BeHe₄¹¹⁺ as a twisted bow tie: a two-sided bound from Temple's inequality, with the next level bounded by Sturmians

An electron moves around these fixed nuclei, with positions (x, y, z) in bohr:
  1: charge 4 at (0, 0, 0)
  2: charge 2 at (0.32, 0, 0.696)
  3: charge 2 at (−0.32, 0, 0.696)
  4: charge 2 at (0, 0.32, −0.696)
  5: charge 2 at (0, −0.32, −0.696)
E is the ground-state energy. In atomic units, without the constant repulsion between the nuclei, H = −∇²/2 + V, where V is the sum over the nuclei of −(charge)/(distance from the nucleus). Write Δ for ∇².
A variational calculation with many Gaussians gives E ≈ −18.521 (computed). It guides the search, but the proof does not rely on it. The task is to bound E from both sides, without a basis set. Proved bounds are rounded outwards at each step, and the window comes from the printed bounds.

Let E₁ be the next level among states that are even in x and y, as the lowest one is. On these states (H − E)(H − E₁) ≥ 0, as no level lies between. For a trial state with mean ⟨H⟩ < E₁ and variance σ² = ⟨H²⟩ − ⟨H⟩², that gives
  ⟨H⟩ − σ²/(E₁ − ⟨H⟩) ≤ E ≤ ⟨H⟩ (Temple's inequality).
E₁ may be replaced by a proved lower bound that is still above ⟨H⟩, but not by a variational estimate, which is too high. So first bound E₁ from below.

Let T = (k² − ∇²)/2. By the Birman–Schwinger principle, H has as many levels below −k²/2 as −kT⁻¹V has eigenvalues above k. For one nucleus of charge Z, that operator's eigenvalues are Z/n, and its eigenfunctions are the Sturmians of shell n, which are hydrogen-like orbitals that all have the exponent k. Keep the shells n ≤ N on each nucleus, and raise its other eigenvalues to Z/(N + 1). In the inner product ⟨f|T|g⟩, that gives
  −kT⁻¹V ≤ C + F,
where the number C is the sum of Z/(N + 1) over the nuclei, and F is the sum of Z(1/n − 1/(N + 1)) times the projection on each shell that is kept. F has finite rank, so its eigenvalues are those of a small matrix of the Sturmians' overlaps. These are polynomials times exponentials, such as (1 + kR) exp(−kR) for two 1s Sturmians a distance R apart. If C plus F's second largest eigenvalue on these states is at most k, then E₁ ≥ −k²/2. Each step tries one more shell on each group of nuclei, up to N = 3, and keeps the best if it gains enough. Here are the smallest such k, rounded up, as shells are added, where N is listed for the groups of nuclei {1} and {2, 3, 4, 5}:
  N | size of the matrix | C | k | F's two largest eigenvalues | −k²/2, rounded down
  1, 1 | 3 | 6.000 | 7.06 | 2.007, 1.059 | −24.93
  2, 1 | 5 | 5.333 | 6.5 | 2.678, 1.162 | −21.13
  1, 2 | 9 | 4.667 | 6.17 | 2.131, 1.501 | −19.04 (kept)
  2, 2 | 11 | 4.000 | 5.7 | 2.843, 1.696 | −16.25 (kept)
  1, 3 | 21 | 4.000 | 5.81 | 2.467, 1.803 | −16.88
  3, 2 | 15 | 3.667 | 5.61 | 3.190, 1.943 | −15.74
  2, 3 | 23 | 3.333 | 5.38 | 3.240, 2.044 | −14.48 (kept)
  3, 3 | 27 | 3.000 | 5.31 | 3.597, 2.306 | −14.10 (kept)
At k = 5.31, the condition was verified in interval arithmetic, which proves E₁ ≥ −14.1.

Terms that are alike share a coefficient, and are written as sums:
  Σ is over all the nuclei
  Σ_A is over nucleus 1
  Σ_B is over nuclei 2, 3, 4 and 5
  Σ_K is over the pairs (2, 3) and (4, 5), 0.64 apart
  Σ_L is over the pairs (1, 2), (1, 3), (1, 4) and (1, 5), 0.77 apart
  Σ_T is over the triples (1, 2, 3) and (1, 4, 5)
Inside a sum, a, b and d are the electron's distances from the first, second and third nucleus. So |∇a| = 1 and Δa = 2/a, and c = ∇a·∇b is the cosine of the angle between the directions to the two nuclei. Also r² = x² + y² + z².

Now take ψ = P, with P a combination of Slater-like functions, so that Hψ = VP − ΔP/2. The variance is the mean square of Hψ/ψ − ⟨H⟩, the deviation of the local energy. The tables of regions show where that is large, but do not steer the search. Each round scans a fixed list of functions, with exponents and constants sized from the variational calculation, skipping any that are nearly combinations of those in use. Of the candidates that do not raise ⟨H⟩ too far, it keeps the one that gives the least σ². The others shown are sampled afterwards, favouring a low σ² or ⟨H⟩ but leaving out near-ties with the one kept. These rounds are only computed, and the last state is then treated rigorously.

Using the computed E, draw an exponent at random near 0.9√(−2E), and round it. Start with equal orbitals on all the nuclei, P = Σ(exp(−5.3a)).
Then ⟨H⟩ ≈ −13.62 and σ² ≈ 180. As ⟨H⟩ is above −14.1, this gives no lower bound yet.

Round 1. The variance comes from these regions:
  region | probability | share of σ² | mean deviation there
  within 0.2 of nucleus 1 | 6% | 2% | −4
  within 0.2 of nucleus 2, 3, 4 or 5 | 23% | 84% | 15
  in between | 62% | 12% | −4
  over 0.5 from every nucleus | 9% | 2% | −5
Some of the candidates have these Laplacians:
  f = Σ_K(exp(−5a − 5b)), Δf = Σ_K((−10/a − 10/b + 50 + 50c) exp(−5a − 5b)).
  f = Σ_K((a + b) exp(−2.65a − 2.65b)), Δf = Σ_K((2/a − 5.3(a + b)/a + 2/b − 5.3(a + b)/b − 10.6(1 + c) + 14.045(1 + c)(a + b)) exp(−2.65a − 2.65b)).
  f = Σ_L(exp(−4.24a − 1.06b)), Δf = Σ_L((−8.48/a − 2.12/b + 1.1236(17 + 8c)) exp(−4.24a − 1.06b)).
  f = Σ_A(a exp(−10a)), Δf = Σ_A((2/a − 40 + 100a) exp(−10a)).
With the coefficients that minimize σ² for each of the 83 candidates, the results include:
  function | its coefficient | ⟨H⟩ | σ²
  Σ_K(exp(−5a − 5b)) | −3.0 | −13.88 | 180
  Σ_K((a + b) exp(−2.65a − 2.65b)) | 25 | −14.28 | 16.3
  Σ_L(exp(−4.24a − 1.06b)) | 22 | −18.43 | 2.15
  Σ_A(a exp(−10a)) | 2.8 | −14.09 | 173
Keep Σ_L(exp(−4.24a − 1.06b)). Rounded, P = Σ(exp(−5.3a)) + 20 Σ_L(exp(−4.24a − 1.06b)).
Then ⟨H⟩ ≈ −18.43 and σ² ≈ 2.2. Temple's correction is about 2.2/4.3 ≈ 0.51.

Round 2. The variance comes from these regions:
  region | probability | share of σ² | mean deviation there
  within 0.2 of nucleus 1 | 26% | 70% | 1.6
  within 0.2 of nucleus 2, 3, 4 or 5 | 1% | 4% | −2.2
  in between | 64% | 23% | −0.5
  over 0.5 from every nucleus | 9% | 3% | −0.8
Some of the candidates have these Laplacians:
  f = Σ_A(a² exp(−5.3a)), Δf = Σ_A((6 − 31.8a + 28.09a²) exp(−5.3a)).
  f = Σ_K(b² exp(−5.3a) + a² exp(−5.3b)), Δf = Σ_K((6 − 10.6b²/a + 28.09b² − 21.2bc) exp(−5.3a) + (6 − 10.6a²/b + 28.09a² − 21.2ac) exp(−5.3b)).
  f = Σ_L(exp(−1.06a − 4.24b)), Δf = Σ_L((−2.12/a − 8.48/b + 1.1236(17 + 8c)) exp(−1.06a − 4.24b)).
  f = Σ_L(exp(−2.65a − 2.65b)), Δf = Σ_L((−5.3/a − 5.3/b + 14.045(1 + c)) exp(−2.65a − 2.65b)).
With the coefficients that minimize σ² for each of the 82 candidates, the results include:
  function | its coefficient | ⟨H⟩ | σ²
  Σ_A(a² exp(−5.3a)) | 34 | −18.490 | 0.903
  Σ_K(b² exp(−5.3a) + a² exp(−5.3b)) | no gain (meaning under about 1%)
  Σ_L(exp(−1.06a − 4.24b)) | −4.1 | −18.512 | 0.340
  Σ_L(exp(−2.65a − 2.65b)) | 17 | −18.515 | 0.217
Keep Σ_L(exp(−2.65a − 2.65b)). Rounded, P = Σ(exp(−5.3a)) + 30 Σ_L(exp(−4.24a − 1.06b)) + 17 Σ_L(exp(−2.65a − 2.65b)).
Then ⟨H⟩ ≈ −18.514 and σ² ≈ 0.22. Temple's correction is about 0.22/4.4 ≈ 0.050.

Round 3. The variance comes from these regions:
  region | probability | share of σ² | mean deviation there
  within 0.2 of nucleus 1 | 22% | 19% | 0.23
  within 0.2 of nucleus 2, 3, 4 or 5 | 2% | 4% | −0.3
  in between | 66% | 70% | −0.02
  over 0.5 from every nucleus | 10% | 7% | −0.31
Some of the candidates have these Laplacians:
  f = Σ_L(exp(−5a − 5b)), Δf = Σ_L((−10/a − 10/b + 50 + 50c) exp(−5a − 5b)).
  f = Σ_L(b exp(−5.3a)), Δf = Σ_L((2/b − 10.6b/a + 28.09b − 10.6c) exp(−5.3a)).
  f = Σ_K((a² − b²) exp(−10a) + (b² − a²) exp(−10b)), Δf = Σ_K((−60a + 20b²/a + 100a² − 100b² + 40bc) exp(−10a) + (20a²/b − 60b − 100a² + 40ac + 100b²) exp(−10b)).
  f = z² exp(−5.3√(0.1 + r²))/(0.1 + r²), Δf = (2/(0.1 + r²) − 37.1z²/((0.1 + r²)√(0.1 + r²)) − 14z²/(0.1 + r²)² + 28.09r²z²/(0.1 + r²)² + 26.5r²z²/((0.1 + r²)²√(0.1 + r²)) + 8r²z²/(0.1 + r²)³) exp(−5.3√(0.1 + r²)).
With the coefficients that minimize σ² for each of the 81 candidates, the results include:
  function | its coefficient | ⟨H⟩ | σ²
  Σ_L(exp(−5a − 5b)) | −20 | −18.5195 | 0.0680
  Σ_T(exp(−1.8a − 1.8b − 1.8d)) | 5.5 | −18.5150 | 0.208
  Σ_L(b exp(−5.3a)) | no gain
  Σ_K((a² − b²) exp(−10a) + (b² − a²) exp(−10b)) | 0.46 | −18.5152 | 0.207
  z² exp(−5.3√(0.1 + r²))/(0.1 + r²) | −20 | −18.5182 | 0.0963
Keep Σ_L(exp(−5a − 5b)). Rounded, P = Σ(exp(−5.3a)) + 19 Σ_L(exp(−4.24a − 1.06b)) + 12 Σ_L(exp(−2.65a − 2.65b)) − 20 Σ_L(exp(−5a − 5b)).
Then ⟨H⟩ ≈ −18.520 and σ² ≈ 0.068. Temple's correction is about 0.068/4.4 ≈ 0.015.

Round 4. The variance comes from these regions:
  region | probability | share of σ² | mean deviation there
  within 0.2 of nucleus 1 | 21% | 13% | 0.06
  within 0.2 of nucleus 2, 3, 4 or 5 | 2% | 25% | −0.3
  in between | 66% | 55% | −0.01
  over 0.5 from every nucleus | 11% | 7% | −0.03
Some of the candidates have these Laplacians:
  f = Σ_K(b exp(−5.3a) + a exp(−5.3b)), Δf = Σ_K((2/b − 10.6b/a + 28.09b − 10.6c) exp(−5.3a) + (2/a − 10.6a/b + 28.09a − 10.6c) exp(−5.3b)).
  f = z² exp(−10√(0.1 + r²)), Δf = (2 + 100r²z²/(0.1 + r²) + 10r²z²/((0.1 + r²)√(0.1 + r²)) − 70z²/√(0.1 + r²)) exp(−10√(0.1 + r²)).
  f = Σ_B(a exp(−10a)), Δf = Σ_B((2/a − 40 + 100a) exp(−10a)).
With the coefficients that minimize σ² for each of the 79 candidates, the results include:
  function | its coefficient | ⟨H⟩ | σ²
  Σ_K(b exp(−5.3a) + a exp(−5.3b)) | −0.67 | −18.5205 | 0.0369
  Σ_K(b² exp(−5.3a) + a² exp(−5.3b)) | −0.65 | −18.5205 | 0.0410
  z² exp(−10√(0.1 + r²)) | −270 | −18.5200 | 0.0418
  Σ_B(a exp(−10a)) | 0.27 | −18.5195 | 0.0673
Keep Σ_K(b exp(−5.3a) + a exp(−5.3b)). Rounded, P = Σ(exp(−5.3a)) + 10.6 Σ_L(exp(−4.24a − 1.06b)) + 7 Σ_L(exp(−2.65a − 2.65b)) − 13 Σ_L(exp(−5a − 5b)) − 0.67 Σ_K(b exp(−5.3a) + a exp(−5.3b)).
Then ⟨H⟩ ≈ −18.5205 and σ² ≈ 0.037. Temple's correction is about 0.037/4.4 ≈ 0.0084.
One more round finds a smaller σ², but it is below the search's preset floor on σ², so that state is not kept, and the search stops.

For the last state kept, integration with interval arithmetic on boxes, with separate bounds at the nuclei and far away, gives −18.52125 ≤ ⟨H⟩ ≤ −18.51983 and σ² ≤ 0.0378. Temple's correction is at most 0.0378/4.41 ≤ 0.00858, which proves −18.52983 ≤ E ≤ −18.51983, a window of 0.010.